The one-dimensional soft-Coulomb model of H₄

Four electrons on a continuous line repel by w(r) = 1/√(r² + 1), in atomic units. Fixed nuclei of charges 1, 1, 1 and 1 at x = −4.5, −1.5, 1.5 and 4.5 attract each with v(x) = −1/√((x + 4.5)² + 1) − 1/√((x + 1.5)² + 1) − 1/√((x − 1.5)² + 1) − 1/√((x − 4.5)² + 1). E is the lowest singlet. Nuclear repulsion is not included.

Bounds, including those on v, orbital energies and Onsager's cost, are rounded outwards (lower ones down, upper ones up). Gaps and the percentage recovered come from the printed numbers.

Cutting the line at ±14 with Neumann conditions can only lower E, and v ≥ −0.303 outside. With one, two, three or four electrons out there, their repulsion dropped and the rest bounded as below, the energy is at least −3.660 − 0.303 = −3.963, −2.823 − 2 × 0.303 = −3.429, −1.603 − 3 × 0.303 = −2.512 or −4 × 0.303 = −1.212. So a lower bound for |x| < 14 holds on the whole line, up to −3.963.

At the nuclei, v(1.5) = −1/√37 − 1/√10 − 1 − 1/√10 = −1.797 and v(4.5) = −1/√82 − 1/√37 − 1/√10 − 1 = −1.591. Inside the cuts, orbitals 1 to 6 have energies of at least −1.603, −1.456, −1.278, −1.136, −0.848, −0.657. Dropping w gives E ≥ −2 × 1.603 − 2 × 1.456 = −6.118.

Onsager: w is positive definite, so the four electrons with countercharges 0.8, 0.9, 0.9 and 0.8 at −4.5, −1.5, 1.5 and 4.5 have energy ≥ 0, self-terms included. In place of their repulsion, v becomes −0.2/√((x + 4.5)² + 1) − 0.1/√((x + 1.5)² + 1) − 0.1/√((x − 1.5)² + 1) − 0.2/√((x − 4.5)² + 1), at a cost of ½(4 + 0.8² + 0.9² + 0.9² + 0.8²)w(0) + 2.25w(3) + 1.44w(6) + 0.64w(9) ≤ 4.469. The new levels inside the cuts give E ≥ −2 × 0.205 − 2 × 0.162 − 4.469 = −5.203, recovering 47% of w's effect (about 1.96).

A preliminary trial state gives E ≤ −4.15. Bazley's inequality w ≥ P[P(w + c)⁻¹P]⁻¹P − c holds for any projection P and shift c > 0. If P keeps the orbital products with energy under the cutoff −4.15 + 6c, all others stay at or above −4.15, and a finite matrix gives the bound. Projected singly, the pairs in the orbitals (1,1,2,2), even or odd under exchange, would trade means for harmonic means:
pair | number | ⟨w⟩ | 1/⟨1/(w + 0.05)⟩ − 0.05
(1,1) even | 1 | 0.543 | 0.427
(1,2) odd | 3 | 0.432 − 0.148 ≈ 0.284 | 0.247
(1,2) even | 1 | 0.432 + 0.148 ≈ 0.580 | 0.464
(2,2) even | 1 | 0.428 | 0.289
First order is about −6.118 + 0.543 + 3 × 0.284 + 0.580 + 0.428 ≈ −3.715. The cutoff −3.85 keeps 348 singlets and gives −4.166. The best trial state's main configurations in the first eight orbitals have these uncertified weights.
orbitals | energy | in that matrix's lowest state | in the best trial state
(1,1,2,2) | −2 × 1.603 − 2 × 1.456 = −6.118 | 0.3511 | 0.3454
(1,1,2,4) | −2 × 1.603 − 1.456 − 1.136 = −5.798 | 0.2027 | 0.2017
(1,2,2,3) | −1.603 − 2 × 1.456 − 1.278 = −5.793 | 0.1931 | 0.1918
(1,1,3,3) | −2 × 1.603 − 2 × 1.278 = −5.762 | 0.0713 | 0.0720
(1,2,3,4) | −1.603 − 1.456 − 1.278 − 1.136 = −5.473 | 0.0399 | 0.0402
(1,1,2,6) | −2 × 1.603 − 1.456 − 0.657 = −5.319 | 0.0231 | 0.0234
(1,2,2,5) | −1.603 − 2 × 1.456 − 0.848 = −5.363 | 0.0198 | 0.0200
all others | – | 0.0990 | 0.1055

Rayleigh–Ritz with walls at ±14 gives upper bounds, and gaps are relative to w's effect, 1.96.
c | cutoff | Neumann states | lower | upper | gap | time
0.05 | −3.85 | 348 | −4.1652 | −4.1602 | 0.26% | 0.17 s
0.2 | −2.95 | 1197 | −4.1629 | −4.1612 | 0.087% | 0.90 s
With fewer states, Neumann cuts at ±6 give −4.304 inside but only −4.848 outside, and walls there give −3.974. Neumann cuts at ±9 give −4.166 inside but only −4.178 outside, and walls there give −4.159. Altogether −4.1629 ≤ E ≤ −4.1612.

Moving the four nuclei gives:
spacings | nuclear repulsion | that plus E
2, 2, 2 | 3w(2) + 2w(4) + w(6) = 1.9911 | [−2.8714, −2.8664]
2.5, 2.5, 2.5 | 3w(2.5) + 2w(5) + w(7.5) = 1.6386 | [−2.8308, −2.8274]
3, 3, 3 | 3w(3) + 2w(6) + w(9) = 1.38791 | [−2.7750, −2.7732]
3.5, 3.5, 3.5 | 3w(3.5) + 2w(7) + w(10.5) = 1.2018 | [−2.7304, −2.7285]
4.5, 4.5, 4.5 | 3w(4.5) + 2w(9) + w(13.5) = 0.9455 | [−2.68677, −2.68581]
The total rises at each step outwards.